Raising a lower bound a few operators at a time: 6 electrons in 5 orbitals of [H₃C···H···H]⁻ with H1 1.12 Å from C and 1.48 Å from H6

The reacting complex [H₃C···H···H]⁻, with H1 1.12 Å from C and 1.48 Å from H6, in a straight line. Bond lengths in Å: C–H4 1.08. We keep 6 electrons in 5 localized RHF/def2-SVP orbitals, and freeze the other 6. Filled in the mean field: 1 = σ(C–H4), 2 = σ(H1–C), 3 = s(H6). Empty: 4 = σ*(C–H4), 5 = σ*(H1–C).

Let a_p and b_p remove an up and a down electron from orbital p, and E_pq = a_p†a_q + b_p†b_q. Then H = Σ h_pq E_pq + ½ Σ (pq|rs) (E_pq E_rs − δ_qr E_ps) is defined by these rounded integrals, with h_pq = h_qp and (pq|rs) = (qp|rs) = (rs|pq). Any others are set to zero. That can drop small repulsion integrals, apart from their mean field, which we add to h. With that and the rounding, this H is only a model of the active space. Energies are in millihartree.
h11 = −2308, h22 = −2411, h33 = −1422, h44 = −1478, h55 = −1504, h12 = −147, h13 = 25, h14 = −200, h15 = 69, h23 = −50, h24 = −51, h25 = 40, h34 = 11, h35 = −145, h45 = 24
(11|11) = 684, (11|22) = 411, (11|33) = 183, (11|44) = 624, (11|55) = 380, (22|22) = 684, (22|33) = 275, (22|44) = 433, (22|55) = 612, (33|33) = 499, (33|44) = 186, (33|55) = 331, (44|44) = 623, (44|55) = 400, (55|55) = 618
(12|12) = 19, (14|14) = 149, (15|15) = 15, (23|23) = 8, (24|24) = 23, (25|25) = 142, (35|35) = 42, (45|45) = 18
(11|12) = 15, (11|13) = −5, (11|14) = −9, (11|15) = −14, (11|23) = −19, (11|24) = 27, (11|25) = −84, (11|34) = −9, (11|35) = 45, (11|45) = −4, (22|12) = 26, (22|13) = −8, (22|14) = 96, (22|15) = −22, (22|23) = −7, (22|24) = 6, (22|25) = 2, (22|34) = −4, (22|35) = 74, (22|45) = −4, (33|12) = 6, (33|13) = −3, (33|14) = 17, (33|15) = −7, (33|23) = 17, (33|25) = 55, (33|34) = 12, (33|35) = −61, (33|45) = −8, (44|12) = 9, (44|13) = −4, (44|14) = 2, (44|15) = −9, (44|23) = −21, (44|24) = 17, (44|25) = −93, (44|34) = −8, (44|35) = 48, (44|45) = 3, (55|12) = 18, (55|13) = −7, (55|14) = 88, (55|15) = −16, (55|23) = 7, (55|24) = 2, (55|25) = 48, (55|35) = 60, (55|45) = −2
(12|13) = −3, (12|14) = 8, (12|15) = −15, (12|24) = 17, (12|25) = −2, (12|34) = −3, (12|35) = 3, (12|45) = −14, (13|14) = −3, (13|15) = 3, (13|24) = −3, (13|45) = 3, (14|15) = −2, (14|23) = −8, (14|24) = −7, (14|25) = −36, (14|35) = 14, (14|45) = 2, (15|24) = −14, (15|34) = 2, (15|35) = −2, (15|45) = 14, (23|25) = 30, (24|34) = −4, (24|45) = −17, (25|34) = 2, (25|45) = −5, (34|35) = −4, (34|45) = 3, (35|45) = 2

E₀ is the lowest energy of this finite-basis H for 6 electrons with total spin 0. ⟨H⟩ is linear in the moments γ_pq = ⟨E_pq⟩ and Γ(pq|rs) = ⟨E_pq E_rs⟩ − δ_qr γ_ps, the spin-free one- and two-electron reduced density matrices (RDMs). As H is real, we can take the state to be real, with γ_pq = γ_qp and Γ(pq|rs) = Γ(rs|pq) = Γ(qp|sr). Minimizing ⟨H⟩ over all values of the moments that meet a chosen set of necessary conditions is a semidefinite program, and gives a lower bound (the variational 2-RDM method, or bootstrap).

Our operators are the excitations E_pq, the triplet excitations M_pq = √6 b_p†a_q, the singlet pairs S_pq = b_q a_p + b_p a_q, the triplet pairs T_pq = √6 a_q a_p, the hole pairs S† and T†, and c_p = √2 a_p and c†. The square roots only clear fractions. Averaging a state over all directions of its spin leaves γ and Γ unchanged, so we always do so, for trial states too. Then γ and Γ determine the averages of our operators' products. Normal ordering gives
⟨E_pq†E_rs⟩ = δ_pr γ_qs + Γ(qp|rs)
⟨M_pq†M_rs⟩ = 3δ_pr γ_qs − Γ(qp|rs) − 2Γ(qs|rp)

The N-representability conditions that we impose are:
- Sum rules, two for the number of electrons and one for the total spin: Σ γ_pp = 6, Σ_r Γ(pq|rr) = 5γ_pq and Σ_r Γ(pr|rq) = −γ_pq.
- Box bounds: 0 ≤ γ_pp ≤ 2, 0 ≤ Γ(pp|qq) ≤ 4, and any other γ is within ±1 and Γ within ±2.
- ⟨A†A⟩ ≥ 0 for each single operator A above.
- The square O†O has ⟨O†O⟩ ≥ 0 for every real combination O of the operators in a chosen basis, so that their moment matrix ⟨A†B⟩ is positive semidefinite. It has a block for each type of operator, and the constant 1 counts as type E. Complete blocks give the P (S, T), Q (S†, T†) and G (E, M) conditions.

This H is small enough to diagonalize, so we do that first. To make a trial state, we take the main kets of the exact lowest state, and optimize and round their amplitudes. This trial state, which we don't normalize, gives an upper bound. In its kets, pq creates the singlet pair a_p†b_q† + a_q†b_p†, and pp creates a_p†b_p†.
ψ = 500|11 22 33⟩ − 44|22 33 44⟩ − 39|11 33 55⟩ − 11|11 22 55⟩ − 6|12 33 45⟩ − 5|11 33 44⟩ − 5|12 33 44⟩ − 4|14 22 35⟩ + 4|14 25 33⟩ + 4|33 44 55⟩
Its energy is U ≈ −7020.689, and its correlation energy, counted from its first ket, is 28. The orbitals hold 1.98, 1.99, 2.00, 0.02 and 0.01 electrons. By the gap we mean U minus the lower bound, and by a gain or loss a rise or fall of the lower bound. We also solve with complete blocks beforehand, and use that bound and E₀ to judge our progress and decide when to stop.

We start with these operators in the basis:
Complete blocks: S, S†
The bound is then −8506.

At each step we look for single operators or small groups that would rule out the current minimizer, and shortlist them, mainly by cheap estimates that use ψ. We try each candidate by solving again, and keep the one that raises the bound most per operator. Those that we show or work through are picked afterwards: the winner, and a sample that favours large gains and violations. Choices are made before rounding, and ties or very near ties are broken arbitrarily. Gains, losses and computed bounds follow from the rounded gaps, so a very small gain or loss shows as zero. Moments, matrix entries, weights and other diagnostics are each rounded from unrounded values, so they can disagree in the last digits, or show as zero when small. Numbers are computed in floating point unless they are called proved. Proved bounds are rounded outwards, and the windows between them come from the printed numbers, as do percentages. By the minimizer we mean the optimal moments, taken near their analytic centre if they aren't unique.

In tables, O combines the new operators, and perhaps some already in the basis, so that its square has a negative average at the minimizer.

Steps 1 to 5, showing only what we keep:
step | gap | add | O | ⟨O†O⟩ | in ψ | gain
1 | 1485 | T23†, T35† | T23† − T35† | −8.8 | 0 | 526
2 | 959 | E31, E34 | E31 + E34 | −4.1 | <0.01 | 231
3 | 728 | T25† | T25† + T35† | −8.0 | <0.01 | 92
4 | 636 | T12†, T24†, T34†, T45† | T12† − T24† + T34† − 0.7 T45† | −37 | 2.9 | 313
5 | 323 | T15† | T15† + T23† | −8.0 | 0.05 | 157

The dual solution is a certificate: it writes ⟨H⟩ as the bound plus nonnegative terms, such as weighted squares. A term's slack is its value in ψ, so the slacks add up to the gap and show where the bound, or ψ, falls short. In a tight certificate, an operator's square can therefore have a large weight only if the operator nearly annihilates ψ. A certificate's split into squares isn't unique, so squares that we quote in different places can come from different splits.

Step 6. The gap is 165.9. We try 33 candidates, and show 8.
Terms with most slack, taking at most one from each block: 24(2 + Γ(14|35)) has 47; 20(2 − Γ(12|33)) has 40; 10(2 + Γ(12|34)) has 20.
The off-diagonal moments that lower the minimizer's energy most, relative to ψ, are Γ(14|35) = −2 (−0.03 in ψ; coefficient 28 in ⟨H⟩, counting every term with this moment), Γ(15|44) = 2 (0.00 in ψ; coefficient −18 in ⟨H⟩), Γ(12|44) = −2.00 (0.00 in ψ; coefficient 18 in ⟨H⟩) and Γ(14|32) = 2.00 (0.00 in ψ; coefficient −16 in ⟨H⟩).
add | O | ⟨O†O⟩ | in ψ | gain
E21 | E21 + E34 | −4.0 | 0.01 | 20.1
E35 | E31 − E35 | −3.9 | <0.01 | 15.9
E45 | E31 + E45 | −4.0 | 0.02 | 4.0
M12, M33 | M12 − M33 | −4.0 | 0.05 | 39.7
M13, M23 | M13 + M23 | −3.8 | 0.08 | 38.4
M31, M32 | M31 + M32 | −4.0 | 0.01 | 39.5
T13† | T13† + T24† | −8.0 | 0.04 | 133.9
T14† | T14† + T24† | −8.0 | 0.04 | 62.4
We keep T13†, which puts a triplet pair into σ(C–H4) and s(H6). Since T13† puts an electron into the nearly full s(H6), it nearly annihilates ψ, and its square averages to only 0.0004 there. The new certificate has T13† in the square of T13† − 0.61 T12† + 0.51 T34† + 0.11 T45† + …, with weight 57, and its cross terms with T13† supply 12 of the coefficient 28 of Γ(14|35) in ⟨H⟩.

If a square averages to −v at the minimizer, forcing it up to zero should raise the bound by about kv²/2, where k is its stiffness. A new operator often gains more than that, since it allows other squares too. One extra solve gives the stiffness of every square: 1/k = gᵀ(∇²Φ)⁻¹g, where g is the gradient of that average with respect to the independent moments, and Φ = −μ Σ log det is the interior-point solver's barrier, summed over the blocks and scalar inequalities, at the central path's point with μ = gap/200. These estimates can be a poor guide, so we leave them out at steps where box bounds account for much of the gap.

Step 7. The gap is 32.0. We try 22 candidates, and show 8.
Slack in each block or other part of the certificate, leaving out any that rounds to zero: box bounds 4.0, single operators 0.5, S 7.3, S† 6.7, T† 13.5.
Terms with most slack: the square of T12† + 0.6 T25† − 0.52 T13† − 0.2 T35† + … with weight 65 has 9; 2.0(2 + Γ(13|45)) has 4.0.
Off the diagonal, the energy is lowered most by Γ(14|25) = 0.42 (0.06 in ψ; coefficient −72 in ⟨H⟩), Γ(13|45) = −2 (0.00 in ψ; coefficient 6 in ⟨H⟩) and Γ(25|25) = −0.23 (−0.15 in ψ; coefficient 142 in ⟨H⟩).
The minimizer has Γ(34|55) = −0.129 (0.00 in ψ; coefficient 0 in ⟨H⟩), γ55 = 0.031, Γ(33|55) = 0.05, Γ(35|53) = −0.02, Γ(35|54) = 0.13, Γ(44|55) = 0.06 and Γ(45|54) = −0.03. For O = M35 − M45,
⟨O†O⟩ = [3γ55 − 2Γ(33|55) − Γ(35|53)] + [3γ55 − 2Γ(44|55) − Γ(45|54)] + 2[2Γ(34|55) + Γ(35|54)] = 0.01 + 0.00 − 0.26 = −0.25, against 0.042 in ψ.
Adding M35 and M45 would give the enlarged matrix the lowest eigenvalue −0.12, whose eigenvector's square has stiffness 51, which suggests a gain of 0.4. They gain 0.6.
Other candidates:
add | lowest eigenvector of the enlarged matrix | eigenvalue −v | eigenvector's square in ψ | k | kv²/2 | gain
E45 | 0.7 E31 + 0.7 E45 | −2.0 | 0.01 | 14 | 28 | 4.0
M11, M24 | 0.8 M11 + 0.7 M24 | −0.23 | 0.005 | 100 | 2.6 | 2.8
M24, M55 | 0.8 M55 − 0.7 M24 | −0.23 | 0.004 | 99 | 2.6 | 2.8
M25, M45 | 0.8 M45 + 0.7 M25 | −0.23 | 0.038 | 96 | 2.5 | 2.6
M31, M45 | 0.7 M31 + 0.7 M45 | −2.0 | 0.02 | 14 | 28 | 4.0
T14, T35 | 0.7 T14 + 0.7 T35 | −4.0 | 0.02 | 3.4 | 27 | 4.0
T14† | 0.7 T14† + 0.7 T35† + 0.09 T12† − 0.05 T13† + … | −4.0 | <0.01 | 3.5 | 28 | 7.9
We keep T14†, which puts a triplet pair into σ(C–H4) and σ*(C–H4). Since T14† puts an electron into the nearly full σ(C–H4), it nearly annihilates ψ, and its square averages to only 0.0009 there. The new certificate has T14† in the square of T14† + 0.12 T24† + 0.06 T12† − 0.05 T34† + …, with weight 102, and its cross terms with T14† supply −34 of the coefficient −102 of γ24 in ⟨H⟩.

Step 8. The gap is 24.13. We try 22 candidates, and show 6.
The minimizer has Γ(14|25) = 0.44 (0.06 in ψ; coefficient −72 in ⟨H⟩), γ11 = 1.97, γ22 = 1.97, γ44 = 0.030, Γ(14|14) = −0.24, Γ(14|41) = −0.001, Γ(14|52) = 0.00 and Γ(25|52) = 0.00. For O = E14 − 0.2 E52 + 0.1 E41,
⟨O†O⟩ = [γ44 + Γ(14|41)] + 0.04[γ22 + Γ(25|52)] + 0.01[γ11 + Γ(14|41)] − 0.4Γ(14|25) + 0.2Γ(14|14) − 0.04Γ(14|52) = 0.029 + 0.079 + 0.020 − 0.176 − 0.048 + 0.000 = −0.096, against 0.060 in ψ.
Adding E14, E41 and E52 would give eigenvalue −0.094 and stiffness 1900, so we expect 8.4. They gain 13.32, though none of them helps alone.
Other candidates:
add | eigenvector | −v | in ψ | k | kv²/2 | gain
E12, E21 | 0.7 E21 − 0.7 E12 − 0.1 E31 + 0.05 E34 | −0.0056 | 0.014 | 7500 | 0.12 | 0.30
E14, E25, E41 | 0.9 E25 − 0.5 E14 − 0.2 E41 + … | −0.10 | 0.072 | 2000 | 10 | 9.32
E14, E52 | E14 − 0.2 E52 − 0.09 E34 + … | −0.068 | 0.084 | 2100 | 4.9 | 6.21
E25, E41 | E25 − 0.2 E41 + … | −0.070 | 0.080 | 2300 | 5.6 | 7.02
M45, M54 | 0.7 M45 + 0.7 M54 | −0.019 | 0.039 | 1000 | 0.18 | 0.36
We keep E14, E41 and E52.

Step 9. The gap is 10.81. We try 24 candidates.
Terms with most slack: the square of T13† + 0.27 T15† + 0.22 T24† + 0.19 T12† + … with weight 66 has 1.5; the square of S45 + 0.44 S15 − 0.3 S24 − 0.28 S25 + … with weight 91 has 1.4.
As a check, we then solve for each operator not yet in block E, with these gains: the constant → 0.12; E11 → 0.13; E12 → 0.01; E13 → 0.00; E15 → 0.00; E21 → 0.01; E22 → 0.10; E23 → 0.05; E24 → 0.15; E25 → 2.44; E32 → 0.14; E33 → 0.13; E35 → 2.47; E42 → 0.13; E43 → 0.00; E44 → 0.03; E45 → 0.00; E51 → 0.00; E53 → 3.00; E54 → 0.02; E55 → 0.15.
The best of these is also the best of our candidates. We keep E53, which moves an electron from s(H6) to σ*(H1–C). The new certificate has E53 in the square of E14 + 0.1 E41 + 0.07 E31 + 0.03 E53 + …, with weight 440, and its cross terms with E53 supply 24 of the coefficient 28 of Γ(14|35) in ⟨H⟩.

Step 10. The gap is 7.81. We try 25 candidates, and show 7.
Slack by part: single operators 0.5, E 0.8, S 1.7, S† 2.9, T† 1.9.
The minimizer has Γ(14|52) = 0.020 (−0.009 in ψ; coefficient −72 in ⟨H⟩). For A = E25, B = E14, C = E41 and D = E52,
⟨A†A⟩ = γ55 + Γ(25|52) = 0.019
⟨A†B⟩ = Γ(14|52) = 0.020, ⟨B†B⟩ = γ44 + Γ(14|41) = 0.024
⟨A†C⟩ = Γ(14|25) = 0.10, ⟨B†C⟩ = Γ(14|14) = −0.19, ⟨C†C⟩ = γ11 + Γ(14|41) = 1.98
⟨A†D⟩ = Γ(25|25) = −0.19, ⟨B†D⟩ = Γ(14|25) = 0.10, ⟨C†D⟩ = Γ(14|52) = 0.02, ⟨D†D⟩ = γ22 + Γ(25|52) = 1.98
So O = A − 0.9B − 0.1C + 0.1D has ⟨O†O⟩ = −0.069, against 0.0008 in ψ.
Adding E25 would give eigenvalue −0.040 and stiffness 3700, so we expect 3.0. It gains 1.98.
Other candidates:
add | eigenvector | −v | in ψ | k | kv²/2 | gain
1 | E14 − 0.2 E34 + 0.09 E41 − 0.07 + … | −0.0043 | 0.0062 | 8500 | 0.08 | 0.15
E22 | E14 − 0.2 E34 + 0.09 E41 − 0.03 E22 + … | −0.0035 | 0.0054 | 10000 | 0.06 | 0.13
E24 | 0.8 E24 + 0.4 E31 − 0.4 E14 − 0.2 E34 + … | −0.0036 | 0.0010 | 7900 | 0.05 | 0.11
E32 | 0.8 E14 − 0.6 E32 − 0.09 E34 + 0.08 E31 + … | −0.0024 | 0.0017 | 12000 | 0.03 | 0.07
E35 | 0.7 E35 + 0.7 E14 + 0.08 E41 − 0.07 E34 + … | −0.012 | 0.0017 | 3800 | 0.27 | 0.44
M11, M22 | 0.8 M22 + 0.6 M11 | −0.013 | 0.0011 | 8400 | 0.71 | 0.69
We keep E25, which moves an electron from σ*(H1–C) to σ(H1–C). To see why E25 and E52 go together, note that E25|11 33 55⟩ = E52|11 22 33⟩. These kets have amplitudes −39 and 500 in ψ, so they cancel in E25 + 0.078 E52. Its square averages to 0.0016 in ψ, against 0.014 for E25 alone. The new certificate has E25 in the square of E25 − 0.12 E14 + 0.1 E52 + 0.08 E34 + …, with weight 224, and its cross terms with E25 supply 43 of the coefficient 142 of Γ(25|25) in ⟨H⟩.

Step 11. The gap is 5.83. We try 26 candidates, and show 9.
Slack by part: single operators 0.2, E 0.4, S 2.1, S† 2.2, T† 0.9.
Terms with most slack: the square of S45 + 0.49 S15 − 0.33 S25 − 0.23 S24 + … with weight 99 has 1.2; the square of S24† + 0.55 S12† + 0.1 S14† − 0.1 S35† + … with weight 86 has 1.1.
(a) The minimizer has Γ(15|24) = 0.121 (0.01 in ψ; coefficient −28 in ⟨H⟩), Γ(15|51) = −0.019 (−0.014 in ψ; coefficient 15 in ⟨H⟩), γ22 = 1.98, γ55 = 0.019 and Γ(24|42) = −0.02. For O = E15 − 0.06 E42,
⟨O†O⟩ = [γ55 + Γ(15|51)] + 0.0036[γ22 + Γ(24|42)] − 0.12Γ(15|24) = 0.0000 + 0.0071 − 0.0145 = −0.0074, against 0.0064 in ψ.
Adding E15 and E42 would give eigenvalue −0.0078 and stiffness 8700, so we expect 0.26. They gain 0.28, and separately they gain 0.04 and 0.10.
(b) The minimizer has Γ(22|44) = 0.021 (0.033 in ψ), Γ(24|42) = −0.019 (−0.0169 in ψ; coefficient 23 in ⟨H⟩), γ22 = 1.982, γ44 = 0.019, Γ(22|22) = 1.982 and Γ(44|44) = 0.019. For O = M22 − M44,
⟨O†O⟩ = [3γ22 − 3Γ(22|22)] + [3γ44 − 3Γ(44|44)] + 2[Γ(22|44) + 2Γ(24|42)] = 0.000 + 0.000 − 0.034 = −0.034, against 0.0063 in ψ.
Adding M22 and M44 would give eigenvalue −0.017 and stiffness 4600, so we expect 0.66. They gain 0.61.
(c) For A = M22 and B = M11,
⟨A†A⟩ = 3γ22 − 3Γ(22|22) = 0
⟨A†B⟩ = −Γ(11|22) − 2Γ(12|21) = −0.016, ⟨B†B⟩ = 3γ11 − 3Γ(11|11) = 0.003
So O = A + 0.9B has ⟨O†O⟩ = −0.026, against 0.0020 in ψ.
Adding M11 and M22 would give eigenvalue −0.014 and stiffness 7800, so we expect 0.76. They gain 0.77.
Gains from other candidates: E15 → 0.04; E24 → 0.08; E33 → 0.13; E35 → 0.28; M11 and M55 → 0.54; M44 and M55 → 0.74.
We keep M11 and M22. The new certificate has M11 in the square of M22 + 0.41 M11, with weight 122.

Step 12. The gap is 5.06. We try 45 candidates, and show 8.
The minimizer has Γ(14|35) = −0.057 (−0.031 in ψ; coefficient 28 in ⟨H⟩) and Γ(14|53) = 0.0014 (0.0035 in ψ; coefficient 28 in ⟨H⟩). For A = E35, B = E14, C = E41 and D = E53,
⟨A†A⟩ = γ55 + Γ(35|53) = 0.0021
⟨A†B⟩ = Γ(14|53) = 0.0014, ⟨B†B⟩ = γ44 + Γ(14|41) = 0.020
⟨A†C⟩ = Γ(14|35) = −0.057, ⟨B†C⟩ = Γ(14|14) = −0.187, ⟨C†C⟩ = γ11 + Γ(14|41) = 1.98
⟨A†D⟩ = Γ(35|35) = −0.061, ⟨B†D⟩ = Γ(14|35) = −0.057, ⟨C†D⟩ = Γ(14|53) = 0.00, ⟨D†D⟩ = γ33 + Γ(35|53) = 1.98
So O = A + 0.8B + 0.1C + 0.05D has ⟨O†O⟩ = −0.010, against 0.0020 in ψ.
Adding E35 would give eigenvalue −0.0067 and stiffness 4700, so we expect 0.11. It gains 0.23.
Other candidates:
add | eigenvector | −v | in ψ | k | kv²/2 | gain
E44, E55 | 0.7 E25 + 0.4 E14 − 0.4 E44 + 0.3 E55 + … | −0.0070 | 0.0085 | 1100 | 0.03 | 0.03
E55 | E14 + 0.2 E55 + 0.09 E41 + 0.08 E25 + … | −0.0023 | 0.0022 | 3900 | 0.01 | 0.02
M14, M25, M41 | 0.7 M14 − 0.5 M22 − 0.4 M25 − 0.2 M11 + … | −0.018 | 0.012 | 1100 | 0.18 | 0.27
M25 | 0.8 M22 + 0.6 M11 + 0.2 M25 | −0.0026 | 0.0031 | 7000 | 0.02 | 0.07
M25, M41, M52 | 0.9 M25 + 0.5 M11 − 0.08 M52 + 0.04 M41 + … | −0.017 | 0.0072 | 1300 | 0.19 | 0.76
M25, M55 | 0.7 M55 − 0.6 M11 − 0.3 M25 − 0.2 M22 | −0.0058 | 0.0055 | 3000 | 0.05 | 0.13
M44 | 0.8 M44 − 0.5 M22 + 0.4 M11 | −0.0035 | 0.0033 | 3900 | 0.02 | 0.05
We keep M25, M41 and M52. Note that M25|11 33 55⟩ = −M52|11 22 33⟩. These kets have amplitudes −39 and 500 in ψ, so they cancel in M25 − 0.078 M52. Its square averages to 0.00087 in ψ, against 0.037 for M25 alone. The new certificate has M52 in the square of M25 − 0.08 M52 − 0.08 M22 + 0.03 M41 + …, with weight 113, and its cross terms with M52 supply 56 of the coefficient 142 of Γ(25|25) in ⟨H⟩.

Step 13. The gap is 4.30. We try 44 candidates, and show 9.
Terms with most slack: the square of T14† + 0.84 T24† − 0.49 T15† + 0.37 T34† + … with weight 29 has 0.9; the square of S25† + 0.79 S33† + 0.47 S11† + 0.42 S22† + … with weight 74 has 0.42.
The minimizer has Γ(23|42) = 0.011 (0.000 in ψ; coefficient 0 in ⟨H⟩). For A = M22, B = M11 and C = M34,
⟨A†A⟩ = 3γ22 − 3Γ(22|22) = 0.0022
⟨A†B⟩ = −Γ(11|22) − 2Γ(12|21) = −0.0033, ⟨B†B⟩ = 3γ11 − 3Γ(11|11) = 0.0058
⟨A†C⟩ = −Γ(22|34) − 2Γ(23|42) = −0.0027, ⟨B†C⟩ = −Γ(11|34) − 2Γ(13|41) = −0.0004, ⟨C†C⟩ = 3γ44 − 2Γ(33|44) − Γ(34|43) = 0.0069
So O = A + 0.5B + 0.4C has ⟨O†O⟩ = −0.00087, against 0.0021 in ψ.
Adding M34 would give eigenvalue −0.0011 and stiffness 3700, so we expect less than 0.01. It gains 0.02.
Other candidates:
add | eigenvector | −v | in ψ | k | kv²/2 | gain
E21, E45, E54 | 0.7 E54 − 0.6 E21 − 0.4 E45 − 0.2 E34 + … | −0.0048 | 0.0066 | 8400 | 0.10 | 0.13
E21, E54 | 0.7 E54 − 0.7 E21 − 0.3 E34 − 0.2 E14 + … | −0.0028 | 0.0051 | 8700 | 0.03 | 0.05
E24 | E14 − 0.3 E24 + 0.09 E41 − 0.09 E34 + … | −0.00059 | 0.0010 | 40000 | 0.01 | 0.02
E35 | 0.8 E35 + 0.6 E14 + 0.08 E41 + 0.07 E31 + … | −0.0065 | 0.0011 | 4600 | 0.10 | 0.23
E42 | E14 + 0.2 E34 + 0.1 E31 − 0.016 E42 + … | −0.00045 | 0.00046 | 450000 | 0.05 | 0.10
M14 | 0.7 M14 − 0.7 M25 − 0.09 M41 + 0.08 M52 + … | −0.021 | 0.0035 | 910 | 0.20 | 0.14
M15 | M25 + 0.1 M15 + 0.1 M22 + 0.1 M11 + … | −0.00050 | 0.0029 | 61000 | 0.01 | 0.02
M33 | 0.7 M33 + 0.5 M25 + 0.3 M22 + 0.3 M11 + … | −0.00063 | 0.0016 | 20000 | <0.01 | 0.02
We keep E35, which moves an electron from σ*(H1–C) to s(H6). Note that E35|11 22 55⟩ = E53|11 22 33⟩. These kets have amplitudes −11 and 500 in ψ, so they cancel in E35 + 0.022 E53. Its square averages to 0.00051 in ψ, against 0.0015 for E35 alone. The new certificate has E35 in the square of E35 + 0.36 E34 + 0.35 E14 + 0.05 E41 + 0.04 E53 + …, with weight 68, and its cross terms with E35 supply 6.5 of the coefficient 28 of Γ(14|35) in ⟨H⟩.

Step 14. The gap is 4.07. We try 42 candidates, and show 7.
Slack by part: single operators 0.08, E 0.23, M 0.39, S 0.81, S† 1.15, T† 1.41.
(a) For A = M22, B = M11 and C = M21,
⟨A†A⟩ = 3γ22 − 3Γ(22|22) = 0.00149
⟨A†B⟩ = −Γ(11|22) − 2Γ(12|21) = −0.00174, ⟨B†B⟩ = 3γ11 − 3Γ(11|11) = 0.0029
⟨A†C⟩ = 3γ12 − 3Γ(12|22) = 0.00360, ⟨B†C⟩ = −3Γ(11|12) = 0.0006, ⟨C†C⟩ = 3γ11 − 2Γ(11|22) − Γ(12|21) = 0.0216
So O = A + 0.6B − 0.2C has ⟨O†O⟩ = −0.00027, against 0.0032 in ψ.
Adding M21 would give eigenvalue −0.00053 and stiffness 58000, so we expect 0.01. It gains 0.02.
(b) The minimizer has Γ(15|24) = 0.06 (0.01 in ψ; coefficient −28 in ⟨H⟩). For A = M14, B = M25, C = M41 and D = M52,
⟨A†A⟩ = 3γ44 − 2Γ(11|44) − Γ(14|41) = 0.050
⟨A†B⟩ = −2Γ(12|54) − Γ(14|52) = −0.011, ⟨B†B⟩ = 3γ55 − 2Γ(22|55) − Γ(25|52) = 0.046
⟨A†C⟩ = −3Γ(14|14) = 0.54, ⟨B†C⟩ = −Γ(14|25) − 2Γ(15|24) = −0.19, ⟨C†C⟩ = 3γ11 − 2Γ(11|44) − Γ(14|41) = 5.94
⟨A†D⟩ = −Γ(14|25) − 2Γ(15|24) = −0.19, ⟨B†D⟩ = −3Γ(25|25) = 0.49, ⟨C†D⟩ = −2Γ(12|54) − Γ(14|52) = −0.01, ⟨D†D⟩ = 3γ22 − 2Γ(22|55) − Γ(25|52) = 5.95
So O = A − 0.9B − 0.1C + 0.1D has ⟨O†O⟩ = −0.042, against 0.0026 in ψ.
Adding M14 would give eigenvalue −0.024 and stiffness 1000, so we expect 0.29. It gains 0.21.
Gains from other candidates: E12, E45 and E54 → 0.26; E21, E45 and E54 → 0.18; E43 → 0.04; M33 → 0.07; M44 → 0.11.
We keep M14, which moves an electron from σ*(C–H4) to σ(C–H4) and flips its spin. Note that M14|22 33 44⟩ = −M41|11 22 33⟩. These kets have amplitudes −44 and 500 in ψ, so they cancel in M14 − 0.088 M41. Its square averages to 0.0015 in ψ, against 0.048 for M14 alone. The new certificate has M14 in the square of M14 − 0.37 M25 − 0.1 M41 + 0.06 M52 + …, with weight 24, and its cross terms with M14 supply −5.5 of the coefficient −28 of Γ(15|24) in ⟨H⟩.

Step 15. The gap is 3.86. We try 44 candidates, and show 9.
add | eigenvector | −v | in ψ | k | kv²/2 | gain
E12, E45 | 0.7 E45 − 0.7 E12 + 0.1 E25 − 0.1 E31 + … | −0.0077 | 0.0057 | 24000 | 0.71 | 0.63
E12, E45, E54 | 0.7 E45 − 0.6 E12 − 0.3 E54 − 0.2 E31 + … | −0.010 | 0.0061 | 19000 | 1.0 | 0.78
E21, E54 | 0.7 E21 − 0.7 E54 + 0.08 E14 + 0.05 E35 + … | −0.0077 | 0.0056 | 24000 | 0.71 | 0.58
E32 | 0.6 E14 − 0.5 E32 + 0.5 E34 + 0.3 E31 + … | −0.0011 | 0.00056 | 16000 | 0.01 | 0.03
E42 | 0.9 E14 + 0.4 E34 + 0.3 E35 − 0.02 E42 + … | −0.00075 | 0.00041 | 180000 | 0.05 | 0.16
E44 | 0.8 E35 − 0.6 E25 + 0.1 E44 + 0.07 E14 + … | −0.00049 | 0.00090 | 130000 | 0.02 | 0.05
M21 | 0.9 M22 + 0.5 M11 − 0.1 M21 + 0.06 M25 + … | −0.00061 | 0.0027 | 82000 | 0.02 | 0.03
M23, M32 | 0.7 M32 − 0.6 M11 + 0.3 M23 + 0.1 M14 + … | −0.0057 | 0.0029 | 5600 | 0.09 | 0.20
M55 | 0.8 M55 − 0.4 M11 − 0.4 M25 − 0.2 M22 + … | −0.0025 | 0.0038 | 6000 | 0.02 | 0.04
We keep E12 and E45.

With 26 operators added, the bound is −7023.92 and the gap is 3.23. We stop here to keep the program small.

To judge what completing one block would gain, we can add up kv²/2 over the negative eigenvectors that it would have at the last minimizer:
block | lowest eigenvalue | Σ kv²/2 | gain
E | −0.0072 | 0.59 | 1.59
M | −0.011 | 0.32 | 0.56
T | 0.0027 | 0 | 0.00
Completing every block, which gives all of P, Q and G, would leave a gap of 1.376. Adding the T1 and T2 conditions as well, ⟨O†O + OO†⟩ ≥ 0 for every cubic O, would leave 0.377.

To see which of the first 14 choices still matter, we take each out of the final basis in turn:
operators | gain when added | loss if removed now
T23†, T35† | 526 | 269.2
E31, E34 | 231 | 0.22
T25† | 92 | 1.07
T12†, T24†, T34†, T45† | 313 | 45.4
T15† | 157 | 0.95
T13† | 133.9 | 21.23
T14† | 7.9 | 0.58
E14, E41, E52 | 13.32 | 20.78
E53 | 3.00 | 1.40
E25 | 1.98 | 1.86
M11, M22 | 0.77 | 0.65
M25, M41, M52 | 0.76 | 1.53
E35 | 0.23 | 0.30
M14 | 0.21 | 0.74

Call an orbital full if it holds over 1.5 electrons in ψ, empty if under 0.5, and otherwise half-full. This is what the bound loses when a whole class of operators is taken out of the basis, leaving aside the constant and any linear operators:
block | takes electrons from | puts them into | operators | loss
E | full | full | 2 | 0.61
E | empty | full | 4 | 20.79
E | full | empty | 3 | 20.79
E | empty | empty | 1 | 0.59
M | full | full | 2 | 0.65
M | empty | full | 2 | 1.44
M | full | empty | 2 | 1.44
S | full, full | – | 6 | 5.30
S | empty, full | – | 6 | 50.9
S | empty, empty | – | 3 | 91.9
S† | – | full, full | 6 | 224.0
S† | – | empty, full | 6 | 81.0
S† | – | empty, empty | 3 | 8.28
T† | – | full, full | 3 | 356
T† | – | empty, full | 6 | 600
T† | – | empty, empty | 1 | 0.05

The sum-of-squares certificate for the conditions that we chose, rounded to rational numbers and verified in exact arithmetic, proves E₀ ≥ −7023.93. These are some of its main squares:
weight | operator | slack
344 | E14 − 0.16 E25 + 0.1 E41 + 0.06 E12 + … | 0.18
223 | E25 + 0.08 E52 + 0.08 E34 + 0.07 E45 + … | 0.05
163 | S22† + 0.31 S25† + 0.12 S23† + 0.09 S35† + … | 0.13
92 | S11† − 0.35 S14† − 0.1 S25† + 0.09 S44† + … | 0.13
91 | S55 + 0.62 S25 + 0.08 S22 + 0.08 S14 + … | 0.32
86 | S44 − 0.47 S14 − 0.13 S25 + 0.12 S24 + … | 0.19
Note that E14|22 33 44⟩ = E41|11 22 33⟩. These kets have amplitudes −44 and 500 in ψ, so they cancel in E14 + 0.088 E41. Its square averages to 0.0023 in ψ, against 0.018 for E14 alone.

With the trial state, we have proved −7023.93 ≤ E₀ ≤ −7020.68, a window of 3.25, or 12% of ψ's correlation energy. Our earlier diagonalization gave E₀ ≈ −7021.07, so the lower bound is off by 2.86 and the upper by 0.39.